Density-matrix bounds for the thioformaldehyde radical anion (H₂CS⁻) as the C–S bond stretches, (9e, 8o)

The model geometry is planar C2v, with these bond lengths in Å: C–S 1.71; each C–H 1.10. Angle: H1–C–H2 115°. From there C–S is set to r = 1.5, 1.71, 2.1, 2.5, 2.9, 3.4 and 4.3 Å, the pieces moving rigidly. At each point H is the Coulomb Hamiltonian of 9 electrons in the 8 natural orbitals of a ²B₁ CASSCF/cc-pVDZ solution, with 8 inner orbitals (5 a₁, 1 b₁, 2 b₂) kept full. This finite model is defined by its integrals in double precision, and its lower bounds say nothing about the continuum.

Orbitals at 1.71 Å (C2v labels; main atomic weights):
1 (b₁): π(C–S); S 3p 75%, C 2p 25%
2 (a₁): σ(C–S, C–H); C 2s 47%, H 1s 40%
3 (b₂): σ(C–H); C 2p 51%, H 1s 49%
4 (a₁): σ(C–S); S 3p 47%, C 2p 42%
5 (b₁): π*(C–S); C 2p 72%, S 3p 25%
6 (a₁): σ*(C–S); S 3p 38%, C 2s 33%
7 (a₁): σ*(C–S, C–H); H 1s 44%, C 2p 31%
8 (b₂): σ*(C–H); H 1s 48%, C 2p 42%

E(r) is H's lowest doublet eigenvalue, in millihartree (mEh) from −436.511 hartree. The correlation energy will mean its depth below Φ, the high-spin determinant of these orbitals with most weight in that state. How do the lower bounds hold up along this path, and what do they prove about its shape?

Energy bounds are rounded outwards (lower ones down, upper ones up). The gaps and percentages that follow come from the printed numbers.

⟨H⟩ is linear in the one- and two-electron density matrices (the moments), so its minimum under conditions that every state obeys is a lower bound, here certified in interval arithmetic. The minimizing moments are called the optimum. With annihilators a, occupations n = a†a and their total N, ⟨B†B⟩ ≥ 0 for any linear combination B of monomials aa (D), a†a† (Q) or a†a (G). For aaa (T1) or a†aa (T2), the three-electron terms cancel in ⟨B†B + BB†⟩ ≥ 0. With S_z = S = 1/2, the sum rules are ⟨X(N↑ − 5)⟩ = ⟨X(N↓ − 4)⟩ = ⟨XS₊⟩ = 0 for X = 1 or a†a.

Full CI gives the trial state Ψ (²B₁), which is numerically exact, so the gaps below are the lower bounds' own slack.
r | natural occupations | weight of Φ | correlation energy | E ≤
1.5 Å | 1.99 1.98 1.98 1.98 1.01 0.02 0.02 0.02 | 0.97 | 62.4 | −21.247
1.71 Å | 1.99 1.98 1.98 1.97 1.01 0.03 0.02 0.02 | 0.96 | 69.5 | −69.060
2.1 Å | 1.99 1.98 1.97 1.93 1.01 0.07 0.02 0.02 | 0.93 | 81.4 | −44.167
2.5 Å | 1.99 1.98 1.97 1.83 1.01 0.17 0.02 0.02 | 0.87 | 96.3 | 0.515
2.9 Å | 2.00 1.98 1.97 1.64 1.00 0.36 0.02 0.02 | 0.75 | 123 | 29.873
3.4 Å | 2.00 1.98 1.97 1.37 1.00 0.63 0.02 0.02 | 0.58 | 168 | 45.891
4.3 Å | 2.00 1.98 1.97 1.11 1.00 0.89 0.02 0.02 | 0.42 | 234 | 52.065
At 3.4 Å and 4.3 Å, Φ is a poor reference. It may lie well above the Hartree–Fock determinant, which would make the relative gaps there look smaller.

Lower bounds, with each gap as a share of the correlation energy:
r | DQ | DQG | DQG+T1 | DQG+T1+T2
1.5 Å | −265 (391%) | −28.68 (12%) | −23.237 (3.2%) | −21.391 (0.23%)
1.71 Å | −334 (381%) | −78.38 (13%) | −71.66 (3.7%) | −69.285 (0.32%)
2.1 Å | −365 (394%) | −56.61 (15%) | −47.95 (4.6%) | −44.482 (0.39%)
2.5 Å | −403 (419%) | −13.61 (15%) | −4.02 (4.7%) | 0.189 (0.34%)
2.9 Å | −434 (377%) | 14.80 (12%) | 25.09 (3.9%) | 29.531 (0.28%)
3.4 Å | −461 (302%) | 29.83 (9.6%) | 41.21 (2.8%) | 45.503 (0.23%)
4.3 Å | −505 (238%) | 30.8 (9.1%) | 45.05 (3.0%) | 51.118 (0.40%)
mean seconds | 0.5 | 0.7 | 1.4 | 11

Next is the DQG optimum, uncertified. An eigenvalue is the least value of a condition's mean square over B with coefficients of norm 1 (– if above −10⁻⁵). At 3.4 Å and 4.3 Å another doublet is so close that the optimum may resemble a mixture of states.
r | DQG gap | largest difference from Ψ's occupations | T1 eigenvalue | T2 eigenvalue | gap closed by T1
1.5 Å | 7.433 | 0.0047 | −0.0051 | −0.0080 | 73%
1.71 Å | 9.32 | 0.0052 | −0.0066 | −0.010 | 72%
2.1 Å | 12.443 | 0.013 | −0.010 | −0.016 | 70%
2.5 Å | 14.125 | 0.023 | −0.012 | −0.018 | 68%
2.9 Å | 15.073 | 0.044 | −0.016 | −0.020 | 68%
3.4 Å | 16.061 | 0.19 | −0.024 | −0.028 | 71%
4.3 Å | 21.265 | 0.60 | −0.042 | −0.041 | 67%

At 1.71 Å, Ψ has the leading weights |22221000⟩ 0.957, |12212100⟩ 0.0075, |22201200⟩ 0.0043 (digits are occupations of that point's natural orbitals, in order). The DQG optimum violates T1, for example on orbitals 2 [σ(C–S, C–H)], 7 [σ*(C–S, C–H)] and 8 [σ*(C–H)]. Take B₁ = a₈↓a₇↑a₂↑ and B₂ = a₈↑a₇↑a₂↓ (braces are anticommutators).
rounded mean of | Ψ | DQG
{B₁†, B₁} = n₂↑n₇↑n₈↓ + (1−n₂↑)(1−n₇↑)(1−n₈↓) = 1 − n₂↑ − n₇↑ − n₈↓ + n₂↑n₇↑ + n₂↑n₈↓ + n₇↑n₈↓ | 0.0047 | 0.0027
{B₂†, B₂} = n₂↓n₇↑n₈↑ + (1−n₂↓)(1−n₇↑)(1−n₈↑) | 0.0039 | −0.0003
{B₁†, B₂} = [n₇↑ + (1−n₇↑)]a†₂↑a†₈↓a₈↑a₂↓ = a†₂↑a†₈↓a₈↑a₂↓ | 0.0009 | 0.0021
The last column's −0.0003 for B₂ is already impossible, and the cross term makes it worse. For B = B₁ − B₂, ⟨B†B + BB†⟩ = 0.0027 − 0.0003 − 2×0.0021 = −0.0018, against 0.0068 in Ψ. Alone, this 2×2 block gives E ≥ −78.35, closing 0.3% of the gap.

That optimum also violates T2, for example on orbitals 1 [π(C–S)], 3 [σ(C–H)], 4 [σ(C–S)], 5 [π*(C–S)], 6 [σ*(C–S)], 7 [σ*(C–S, C–H)] and 8 [σ*(C–H)]. Take B₁ = a†₁↓a₈↑a₆↑, B₂ = a†₅↓a₈↑a₄↑ and B₃ = a†₅↓a₇↑a₃↑, with {B₁†, B₃} = 0.
rounded mean of | Ψ | DQG
{B₁†, B₁} = (1−n₁↓)n₆↑n₈↑ + n₁↓(1−n₆↑)(1−n₈↑) = n₁↓ − n₁↓n₆↑ − n₁↓n₈↑ + n₆↑n₈↑ | 0.9680 | 0.9671
{B₂†, B₂} = n₄↑(1−n₅↓)n₈↑ + (1−n₄↑)n₅↓(1−n₈↑) | 0.0142 | 0.0151
{B₃†, B₃} = n₃↑(1−n₅↓)n₇↑ + (1−n₃↑)n₅↓(1−n₇↑) | 0.0075 | 0.0034
{B₁†, B₂} = −[n₈↑ + (1−n₈↑)]a†₅↓a†₆↑a₄↑a₁↓ = −a†₅↓a†₆↑a₄↑a₁↓ | 0.0656 | 0.0814
{B₂†, B₃} = [(1−n₅↓) + n₅↓]a†₄↑a†₈↑a₇↑a₃↑ = a†₄↑a†₈↑a₇↑a₃↑ | −0.0051 | −0.0074
For B = B₁ − 8B₂ − 11B₃, the last column gives ⟨B†B + BB†⟩ = 0.9671 + 64×0.0151 + 121×0.0034 − 16×0.0814 − 176×0.0074 = −0.2599, against 0.8371 in Ψ. Alone, this 3×3 block gives E ≥ −78.35, closing 0.3% of the gap.

At 4.3 Å, where the DQG gap is largest in mEh, Ψ has the leading weights |22221000⟩ 0.421, |22201200⟩ 0.316, |22211100⟩ 0.237. The DQG optimum violates T2, for example on orbitals 1 [S 3pπ], 4 [σ(C–S)], 5 [C 2pπ] and 6 [σ*(C–S)]. Take B₁ = a†₅↑a₄↓a₁↓ and B₂ = a†₅↑a₆↓a₁↓.
rounded mean of | Ψ | DQG
{B₁†, B₁} = n₁↓n₄↓(1−n₅↑) + (1−n₁↓)(1−n₄↓)n₅↑ = n₅↑ + n₁↓n₄↓ − n₁↓n₅↑ − n₄↓n₅↑ | 0.002 | 0.037
{B₂†, B₂} = n₁↓(1−n₅↑)n₆↓ + (1−n₁↓)n₅↑(1−n₆↓) | 0.001 | 0.030
{B₁†, B₂} = [n₁↓(1−n₅↑) − (1−n₁↓)n₅↑]a†₄↓a₆↓ = (n₁↓ − n₅↑)a†₄↓a₆↓ | 0.000 | −0.071
In the last column the cross term's size exceeds the Cauchy–Schwarz limit √(0.037×0.030) = 0.033. For B = B₁ + B₂, ⟨B†B + BB†⟩ = 0.037 + 0.030 − 2×0.071 = −0.075, against 0.003 in Ψ. Alone, this 2×2 block gives E ≥ 32.20, closing 6.6% of the gap.

That optimum also violates T1, for example on orbitals 4 [σ(C–S)], 5 [C 2pπ] and 6 [σ*(C–S)]. Take B₁ = a₆↓a₅↓a₅↑ and B₂ = a₅↓a₅↑a₄↓.
rounded mean of | Ψ | DQG
{B₁†, B₁} = n₅↑n₅↓n₆↓ + (1−n₅↑)(1−n₅↓)(1−n₆↓) = 1 − n₅↑ − n₅↓ − n₆↓ + n₅↑n₅↓ + n₅↑n₆↓ + n₅↓n₆↓ | 0.000 | 0.029
{B₂†, B₂} = n₄↓n₅↑n₅↓ + (1−n₄↓)(1−n₅↑)(1−n₅↓) | 0.000 | 0.022
{B₁†, B₂} = [n₅↑n₅↓ − (1−n₅↑)(1−n₅↓)]a†₆↓a₄↓ = −(1 − n₅↑ − n₅↓)a†₆↓a₄↓ | 0.000 | 0.061
In the last column the cross term's size exceeds the Cauchy–Schwarz limit √(0.029×0.022) = 0.025. For B = B₁ − B₂, ⟨B†B + BB†⟩ = 0.029 + 0.022 − 2×0.061 = −0.071, against 0.000 in Ψ. Alone, this 2×2 block gives E ≥ 31.6, closing 3.8% of the gap.

One point's lower bound and another's upper bound enclose E(4.3 Å) − E(1.71 Å), which the trial energies put at 121.125.
conditions | at least | at most | width over that
DQG | 30.8 − (−69.060) = 99.86 | 52.065 − (−78.38) = 130.445 | 25%
DQG+T1 | 45.05 − (−69.060) = 114.11 | 52.065 − (−71.66) = 123.725 | 7.9%
DQG+T1+T2 | 51.118 − (−69.060) = 120.178 | 52.065 − (−69.285) = 121.35 | 0.97%
DQG proves that 1.71 Å is the lowest of these points in this orbital space, whereas DQ cannot rule out 1.5 Å, 2.1 Å, 2.5 Å, 2.9 Å, 3.4 Å or 4.3 Å.